The monomer–dimer gas on the hyperoctagon lattice with two types of bond

The infinite hyperoctagon lattice has sites A, B, C and D in each cell (r₁,r₂,r₃). With a bare letter meaning cell 0, the bonds of type 1 are the translates of A–B, A–C(1,0,0) and A–D(0,0,−1); those of type 2 are the translates of B–C, B–D and C–D(0,1,0). Dimers cover bonds, no two sharing a site, with activity 2z on type 1 and z on type 2, where z = 1. Bound the pressure p = lim (ln Z)/N per site.

Bounds are rounded outwards (lower ones down, upper ones up), and the gaps between them come from the printed numbers.

By Heilmann–Lieb the matching polynomial's roots are real, with squares x ≤ 4×4 = 16, as a path continues along bonds of total weight at most 4. So p is the mean of g(x) = ½ ln(1 + x), whose derivatives alternate in sign. By Godsil, ⟨xᵏ⟩ counts closed walks of length 2k on the tree of self-avoiding paths, each outward step weighted by its activity over z.

From A, the paths of 1, 2, … steps weigh 6, 12, 36, 132, 324, and the closed walks of 2, 4, … steps 6, 6² + 3×2×2 = 48, 6³ + 2×6×12 + 3×2×2² + 36 = 420, then 3888 and 37476.
From B, C or D, the paths of 1, 2, … steps weigh 4, 14, 38, 102, 326, and the closed walks of 2, 4, … steps 4, 4² + 2×4 + 2×3 = 30, 4³ + 2×4×14 + 2×4² + 2×3² + 38 = 264, then 2486 and 24344.
With six rings of 10 bonds per cell, of total weight 240, the mean first departs from that on the tree of all non-reversing paths at k = 10: 3297678867 − 20×240/4 = 3297677667.

For k = 0, 1, …, the moments mₖ = ⟨xᵏ⟩ begin 1, 9/2, 69/2, 303, 5673/2, 27627, 276705, 2830038. The means of (16 − x)xᵏ begin 23/2, 75/2, 249, 4023/2, 17757, 165327.

A Gauss, Radau or Lobatto rule replaces the spectrum by a few weighted nodes with the same moments up to order K, fixing none, one or both ends of x's range as nodes. The others are the roots of a polynomial that is orthogonal under the weight which vanishes at those ends. The rule integrates a Hermite interpolant of g, whose remainder has one sign, so rules with a node at 0 give lower bounds and the others upper bounds.
K = 1: Lobatto gives (23/32) g(0) + (9/32) g(16), so p ≥ 0.398.
   Gauss gives g(9/2), so p ≤ 0.853.
K = 2: Radau gives (19/46) g(0) + (27/46) g(23/3), so p ≥ 0.633.
   Radau gives (529/586) g(75/23) + (57/586) g(16) ≈ 0.65424 + 0.13779, so p ≤ 0.793.
K = 3: Lobatto gives 0.3658 g(0) + 0.6034 g(166/25) + (77/2496) g(16) ≈ 0 + 0.613 + 0.044, so p ≥ 0.657.
   Gauss, from the roots of 19x² − 197x + 231, gives 0.58917 g(1.3478) + 0.4108 g(9.021) ≈ 0.2514 + 0.4734, so p ≤ 0.725.
K = 4: Radau, from the roots of 77x² − 1027x + 2689, gives (724/2689) g(0) + 0.4258 g(3.578) + 0.3050 g(9.759) ≈ 0 + 0.324 + 0.362, so p ≥ 0.686.
   Radau, from the roots of 1943x² − 18393x + 17907, gives 0.5424 g(1.102) + 0.44774 g(8.3645) + 0.009827 g(16) ≈ 0.2015 + 0.5008 + 0.0139, so p ≤ 0.717.
K = 5: Lobatto, from the roots of 5969x² − 73344x + 166827, gives 0.2452 g(0) + 0.4031 g(3.014) + 0.3482 g(9.274) + 0.003472 g(16) ≈ 0 + 0.2801 + 0.4056 + 0.0049, so p ≥ 0.690.
   Gauss, from the roots of 1448x³ − 24077x² + 99963x − 57921, gives 0.4381 g(0.6890) + 0.3409 g(5.633) + 0.2210 g(10.31) ≈ 0.1148 + 0.3225 + 0.2680, so p ≤ 0.706.
K = 6: Radau, from the roots of 19307x³ − 373803x² + 2036702x − 2615159, gives 0.1897 g(0) + 0.33844 g(1.8551) + 0.303829 g(6.85578) + 0.167995 g(10.6501) ≈ 0 + 0.17753 + 0.31313 + 0.20624, so p ≥ 0.6969.
   Radau, from the roots of 1308783x³ − 20430527x² + 77746758x − 40079931, gives 0.414151 g(0.609255) + 0.324223 g(5.05234) + 0.26051 g(9.9487) + 0.001115 g(16) ≈ 0.098521 + 0.291873 + 0.311729 + 0.001580, so p ≤ 0.7038.

Gaps are relative to the last row's midpoint, p ≈ 0.700, and some odd K are skipped.
K | p ≥ | p ≤ | gap/p
6 | 0.6969 | 0.7038 | 0.99%
7 | 0.6977 | 0.7012 | 0.50%
8 | 0.6989 | 0.7007 | 0.26%
10 | 0.69944 | 0.69988 | 0.063%
12 | 0.69958 | 0.69971 | 0.019%
14 | 0.699621 | 0.699654 | 0.0047%
15 | 0.699624 | 0.699643 | 0.0027%
These rules and 15 exact moments took 0.3 s. The Mayer series begins 9/4 − 69/8 + 101/2 − 5673/16 ≈ −310.4, with growing terms. Over a range of z, K = 8 gives:
z | p ≥ | p ≤
1/4 | 0.325242 | 0.325257
1/2 | 0.49245 | 0.49268
1 | 0.6989 | 0.7007
2 | 0.9374 | 0.9452
4 | 1.199 | 1.222
10 | 1.566 | 1.626

The covered share of the sites is ρ = ⟨zx/(1 + zx)⟩. Its derivatives in x alternate too, and the rules without the top node are Padé approximants. These are the first few.
ρ ≤ 9z/(2 + 9z) ≤ 0.8182
ρ ≥ 27z/(6 + 46z) ≥ 0.5192
ρ ≤ (171z + 462z²)/(38 + 394z + 462z²) ≤ 0.7081
ρ ≥ (693z + 3930z²)/(154 + 2054z + 5378z²) ≥ 0.6094
ρ ≤ (13032z + 116781z² + 115842z³)/(2896 + 48154z + 199926z² + 115842z³) ≤ 0.6697
K = 15 gives 0.64979 ≤ ρ ≤ 0.64996. The Bethe approximation, which ignores rings, gives p ≈ 0.699631, and that is not excluded by the bounds.